Sums of squares for the cluster–Ising chain in a field

Each site n ∈ ℤ has a spin ½, with Pauli matrices Xₙ, Yₙ, Zₙ, and

H = Σₙ [−XₙZₙ₊₁Xₙ₊₂ − 0.5 (XₙXₙ₊₁ + Zₙ)].

Bound the ground-state energy per site, e, by writing H as a constant plus squares.

Bounds are rounded outwards (lower ones down, upper ones up). Gaps come from the printed numbers, unless stated otherwise.

Term by term, e ≥ −2. Anticommuting terms do better: (−X₁Z₂X₃ − 0.5X₁X₂ − 0.5Z₁)² = 1.5, so e ≥ −√1.5 ≥ −1.225.

A square A†A has a nonnegative mean, and a Pauli string's lies in [−1, 1]. Write ≃ for equality once summed over translates.
A = 3 + 2Z₂ − 10iX₁Y₂ + 3Y₁Y₂ − 10X₂X₃ − 3iX₂Y₃ has A†A = 231 − 60Z₁ + 12Z₂ − 60Z₃ − 40X₁X₂ + 18Y₁Y₂ − 60X₂X₃ + 12Y₂Y₃ − 200X₁Z₂X₃ − 18Y₁Z₂Y₃ ≃ 231 − 108Z₁ − 100X₁X₂ + 30Y₁Y₂ − 200X₁Z₂X₃ − 18Y₁Z₂Y₃.
B = 8 − 2Z₃ + iY₂X₃ − 2Y₂Y₃ − 3X₃X₄ − Z₁Z₃ − 6X₃Z₄X₅ has B†B = 119 + 4Z₁ − 36Z₃ − 28Y₂Y₃ − 48X₃X₄ − 16Z₁Z₃ + 2Z₁Y₂Y₃ − 96X₃Z₄X₅ ≃ 119 − 32Z₁ − 48X₁X₂ − 28Y₁Y₂ − 16Z₁Z₃ − 96X₁Z₂X₃ + 2Z₁Y₂Y₃.
C = 10 − 3Z₁ − 3Z₃ + Y₁Y₂ − 3X₂X₃ + 2iY₂X₃ + Z₁Z₃ − 9X₁Z₂X₃ has C†C = 214 − 66Z₁ + 12Z₂ − 66Z₃ − 36X₁X₂ + 20Y₁Y₂ − 60X₂X₃ + 12Y₂Y₃ + 38Z₁Z₃ − 180X₁Z₂X₃ − 6Y₁Y₂Z₃ + 18Y₁Z₂Y₃ − 4Z₁Y₂Y₃ ≃ 214 − 120Z₁ − 96X₁X₂ + 32Y₁Y₂ + 38Z₁Z₃ − 180X₁Z₂X₃ − 6Y₁Y₂Z₃ + 18Y₁Z₂Y₃ − 4Z₁Y₂Y₃.
The summand of H is then ≃ 0.00165 A†A + 0.0037 B†B + 0.00165 C†C − 1.17455 − 0.0054 Z₁ + 0.001 X₁X₂ + 0.0013 Y₁Y₂ − 0.0035 Z₁Z₃ − 0.0178 X₁Z₂X₃ + 0.0099 Y₁Y₂Z₃ − 0.0008 Z₁Y₂Y₃, so e ≥ −1.21425, after subtracting the sizes of the leftover strings.

Matrix-product states of bond dimension χ give e ≤ −1.151 (χ = 2) and −1.153 (χ = 4 to 32). From its unrounded means, the best has ⟨A†A⟩ = 3.3, ⟨B†B⟩ = 7.0 and ⟨C†C⟩ = 3.5. With their weights these contribute 0.005 + 0.026 + 0.006 = 0.037 to its excess of about 0.061 over −1.21425, and the leftover strings the rest. The best product state found has −1.008, which puts the correlation energy at about 0.145. Gaps to −1.153 below are fractions of that.

A semidefinite program finds the best squares built from all strings, of limited length, in a window of sites, with leftover terms of H bounded by their size:

most factors | most sites spanned | window | strings | e ≥ | gap | time
1 | 1 | 4 | 13 | −1.666 | 354% | 0.02 s
1 | 1 | 12 | 37 | −1.656 | 347% | 0.03 s
2 | 2 | 4 | 40 | −1.217 | 44% | 0.03 s
2 | 2 | 10 | 112 | −1.182 | 20% | 0.2 s
2 | 3 | 6 | 100 | −1.178 | 17% | 0.1 s
3 | 3 | 4 | 112 | −1.217 | 44% | 0.09 s
3 | 3 | 6 | 208 | −1.178 | 17% | 0.5 s
2 | 3 | 10 | 184 | −1.173 | 14% | 0.5 s
3 | 3 | 8 | 304 | −1.167 | 9.7% | 4 s
3 | 4 | 6 | 397 | −1.178 | 17% | 3 s

So −1.167 ≤ e ≤ −1.153. The lower bound comes from the row (3, 3, 8), by a separate certificate that is not printed. The row (2, 3, 10) falls from −1.173 to −1.176 when the squares may not use XₙYₙ₊₁ anywhere, −1.176 without YₙXₙ₊₁, −1.175 without YₙYₙ₊₁ and −1.175 without XₙXₙ₊₁. Dropping Xₙ, ZₙZₙ₊₁, XₙZₙ₊₁ or ZₙXₙ₊₁ alone widens its unrounded gap by under 3%. Other strings, which it uses no more than these, were not tested.

uncertified mean | best row's optimum | trial state
XₙZₙ₊₁Xₙ₊₂ | 0.781 | 0.775
XₙXₙ₊₁ | 0.398 | 0.397
Zₙ | 0.372 | 0.360
YₙYₙ₊₁ | 0.148 | 0.132
ZₙZₙ₊₂ | 0.253 | 0.211
YₙYₙ₊₁Zₙ₊₂ | −0.003 | 0.005
YₙZₙ₊₁Yₙ₊₂ | −0.147 | −0.106
ZₙYₙ₊₁Yₙ₊₂ | −0.003 | 0.005